From D towards DQG, one inequality at a time: HNNO with N1–N2 at 1.8 Å, (7e, 7o)

The model geometry is planar Cs, with these bond lengths in Å: N1–N2 1.23; N2–O 1.19; N1–H 1.03. Angles: O–N2–N1 133°, H–N1–N2 108°. Dihedral: H–N1–N2–O 180°. From there N1–N2 is set to 1.8 Å, the pieces moving rigidly. H is the Coulomb Hamiltonian of 7 electrons in the 7 natural orbitals of a ²A′ CASSCF/STO-3G solution, with 8 inner orbitals (7 a′, 1 a″) kept full. This finite model is defined by its integrals in double precision, and its lower bounds say nothing about the continuum.

Orbitals (Cs labels; main atomic weights):
1 (a′): σ(N2–O); O 2p 52%, N2 2p 46%
2 (a′): in-plane π(N2–O); O 2p 52%, N2 2p 40%
3 (a″): π(N1–N2); N1 2p 56%, N2 2p 34%
4 (a′): mixed; N1 2p 75%, O 2p 16%
5 (a″): π*(N1–N2, N2–O); N1 2p 44%, N2 2p 43%
6 (a′): in-plane π*(N2–O); N2 2p 52%, O 2p 31%
7 (a′): σ*(N2–O); N2 2p 43%, O 2p 32%

The determinant Φ with occupations |2221000⟩ and unpaired spins up lies at −181.5773 hartree. E is H's lowest doublet eigenvalue, in millihartree (mEh) from there, and −E will be called the correlation energy. Starting from the D lower bound, how much does each short violated inequality of type Q or G buy?

Energy bounds are rounded outwards (lower ones down, upper ones up). The gaps and percentages that follow come from the printed numbers.

⟨H⟩ is linear in the one- and two-electron density matrices (the moments), so its minimum under conditions that every state obeys is a lower bound, here certified in interval arithmetic. The minimizing moments are called the optimum. With annihilators a, occupations n = a†a and their total N, ⟨B†B⟩ ≥ 0 for any linear combination B of monomials aa (D), a†a† (Q) or a†a (G). With S_z = S = 1/2, the sum rules are ⟨X(N↑ − 4)⟩ = ⟨X(N↓ − 3)⟩ = ⟨XS₊⟩ = 0 for X = 1 or a†a.

Full CI (404 ²A′ functions) gives a state Ψ with the leading weights |2221000⟩ 0.598, |2201200⟩ 0.213, |2211100⟩ 0.090, |2021020⟩ 0.015, |2121010⟩ 0.014, |2210110⟩ 0.011 and occupations 1.971, 1.897, 1.407, 0.989, 0.592, 0.119, 0.025. With such a weight, Φ may lie well above the Hartree–Fock determinant, which would make relative gaps look smaller. Ψ proves E ≤ −263.09 and is numerically exact, so a lower bound's gap to that is its own slack. D gives E ≥ −3503.1, a gap of 1232% of the correlation energy, and DQG gives E ≥ −279.39 (6.2%, in 0.7 s). Each step below finds a few monomials that expose a violation in the last optimum, imposes the condition on all their combinations (a small block of its matrix), and minimizes again. Progress is given as a share of the way from D to DQG. Moments are uncertified, and those of the D optimum include the occupations 3.269, 0.032, 2.055, 0.024, 1.444, 0.024, 0.152.

Step 1. The optimum violates G on orbitals 1 [σ(N2–O)] and 3 [π(N1–N2)]. For B = a†₁↑a₃↓, B†B = (1−n₁↑)n₃↓ = n₃↓ − n₁↑n₃↓ has the mean 0.009 in Ψ, but −2.406 in that optimum. Then E ≥ −3472.9, up by 30.2, and 0.9% of the way.

Step 2. The optimum violates G on orbitals 1 [σ(N2–O)] and 4 [mixed]. For B = a†₁↑a₄↓, B†B = (1−n₁↑)n₄↓ = n₄↓ − n₁↑n₄↓ has the mean 0.002 in Ψ, but −3.072 in that optimum. Then E ≥ −3229.0, up by 243.9, and 8.5% of the way.

Step 3. The optimum violates G on orbitals 1 [σ(N2–O)] and 4 [mixed]. For B = a†₄↑a₁↓, B†B = n₁↓(1−n₄↑) = n₁↓ − n₁↓n₄↑ has the mean 0.095 in Ψ, but −2.467 in that optimum. Then E ≥ −3218.8, up by 10.2, and 8.8% of the way.

Step 4. The optimum violates G on orbitals 1 [σ(N2–O)] and 3 [π(N1–N2)]. For B = a†₁↓a₃↑, B†B = (1−n₁↓)n₃↑ = n₃↑ − n₁↓n₃↑ has the mean 0.011 in Ψ, but −1.378 in that optimum. Then E ≥ −3087.1, up by 131.7, and 13% of the way.

Step 5. The optimum violates G on orbitals 2 [in-plane π(N2–O)] and 4 [mixed]. For B = a†₄↓a₂↑, B†B = n₂↑(1−n₄↓) = n₂↑ − n₂↑n₄↓ has the mean 0.877 in Ψ, but −0.965 in that optimum. Then E ≥ −3081.6, up by 5.5, and 13% of the way.

Step 6. The optimum violates G on orbitals 1 [σ(N2–O)], 2 [in-plane π(N2–O)], 3 [π(N1–N2)] and 5 [π*(N1–N2, N2–O)]. Take B₁ = a†₅↑a₂↓ and B₂ = a†₃↑a₁↓.
rounded mean of | Ψ | after step 5
B₁†B₁ = n₂↓(1−n₅↑) = n₂↓ − n₂↓n₅↑ | 0.639 | 0.003
B₂†B₂ = n₁↓(1−n₃↑) = n₁↓ − n₁↓n₃↑ | 0.251 | −0.034
B₁†B₂ = a†₂↓a₅↑a†₃↑a₁↓ = −a†₂↓a†₃↑a₅↑a₁↓ | 0.000 | 1.081
The last column's −0.034 for B₂ is already impossible, and the cross term makes it worse. For B = B₁ − B₂, ⟨B†B⟩ = 0.003 − 0.034 − 2×1.081 = −2.193, against 0.890 in Ψ. Then E ≥ −3070.5, up by 11.1, and 13% of the way.

Step 7. The optimum violates G on orbitals 1 [σ(N2–O)], 3 [π(N1–N2)] and 5 [π*(N1–N2, N2–O)]. Take B₁ = a†₃↑a₁↓ and B₂ = a†₅↑a₁↓.
rounded mean of | Ψ | after step 6
B₁†B₁ = n₁↓(1−n₃↑) = n₁↓ − n₁↓n₃↑ | 0.251 | 0.031
B₂†B₂ = n₁↓(1−n₅↑) = n₁↓ − n₁↓n₅↑ | 0.669 | −0.175
B₁†B₂ = −n₁↓a†₅↑a₃↑ | −0.163 | −0.915
The last column's −0.175 for B₂ is already impossible, and the cross term makes it worse. For B = B₁ + B₂, ⟨B†B⟩ = 0.031 − 0.175 − 2×0.915 = −1.974, against 0.594 in Ψ. Then E ≥ −3025.4, up by 45.1, and 15% of the way.

Step 8. The optimum violates G on orbitals 1 [σ(N2–O)], 2 [in-plane π(N2–O)] and 4 [mixed]. Take B₁ = a†₁↑a₂↑ and B₂ = a†₄↑a₂↑.
rounded mean of | Ψ | after step 7
B₁†B₁ = (1−n₁↑)n₂↑ = n₂↑ − n₁↑n₂↑ | 0.011 | 0.089
B₂†B₂ = n₂↑(1−n₄↑) = n₂↑ − n₂↑n₄↑ | 0.095 | −0.124
B₁†B₂ = −n₂↑a†₄↑a₁↑ | −0.004 | 1.214
The last column's −0.124 for B₂ is already impossible, and the cross term makes it worse. For B = B₁ − B₂, ⟨B†B⟩ = 0.089 − 0.124 − 2×1.214 = −2.463, against 0.114 in Ψ. Then E ≥ −3000.8, up by 24.6, and 16% of the way.

Step 9. The optimum violates G on orbitals 2 [in-plane π(N2–O)], 3 [π(N1–N2)] and 5 [π*(N1–N2, N2–O)]. Take B₁ = a†₅↑a₂↑ and B₂ = a†₃↑a₂↑.
rounded mean of | Ψ | after step 8
B₁†B₁ = n₂↑(1−n₅↑) = n₂↑ − n₂↑n₅↑ | 0.653 | 0.311
B₂†B₂ = n₂↑(1−n₃↑) = n₂↑ − n₂↑n₃↑ | 0.244 | −0.175
B₁†B₂ = −n₂↑a†₃↑a₅↑ | −0.157 | −1.072
The last column's −0.175 for B₂ is already impossible, and the cross term makes it worse. For B = B₁ + B₂, ⟨B†B⟩ = 0.311 − 0.175 − 2×1.072 = −2.008, against 0.583 in Ψ. Then E ≥ −2965.0, up by 35.8, and 17% of the way.

Step 10. The optimum violates G on orbitals 1 [σ(N2–O)], 2 [in-plane π(N2–O)] and 4 [mixed]. Take B₁ = a†₄↑a₁↑ and B₂ = a†₂↑a₁↑.
rounded mean of | Ψ | after step 9
B₁†B₁ = n₁↑(1−n₄↑) = n₁↑ − n₁↑n₄↑ | 0.097 | −0.038
B₂†B₂ = n₁↑(1−n₂↑) = n₁↑ − n₁↑n₂↑ | 0.040 | −0.142
B₁†B₂ = −n₁↑a†₂↑a₄↑ | 0.003 | 0.927
The last column's −0.142 for B₂ is already impossible, and the cross term makes it worse. For B = B₁ − B₂, ⟨B†B⟩ = −0.038 − 0.142 − 2×0.927 = −2.034, against 0.131 in Ψ. Then E ≥ −2934.9, up by 30.1, and 18% of the way.

Some later steps, taken in the same way:
step | type | the block's lowest eigenvalue | E ≥ | of the way | gap over −E
15 | G | −0.89 | −2784.8 | 22% | 958%
20 | G | −0.61 | −2650.3 | 26% | 907%
30 | Q | −0.33 | −2554.1 | 29% | 871%
40 | Q | −0.31 | −2423.6 | 33% | 821%

At step 10, withdrawing the block of step 1, 2, 3, 4, 5, 6, 7, 8, 9 or 10 would cost 193.8, 212.7, 68.5, under 0.1, 0.4, 2.4, 55.0, 75.7, 38.3 or 30.1 mEh. After step 40, the whole matrices still have an eigenvalue of −0.95 in Q and −3.4 in G.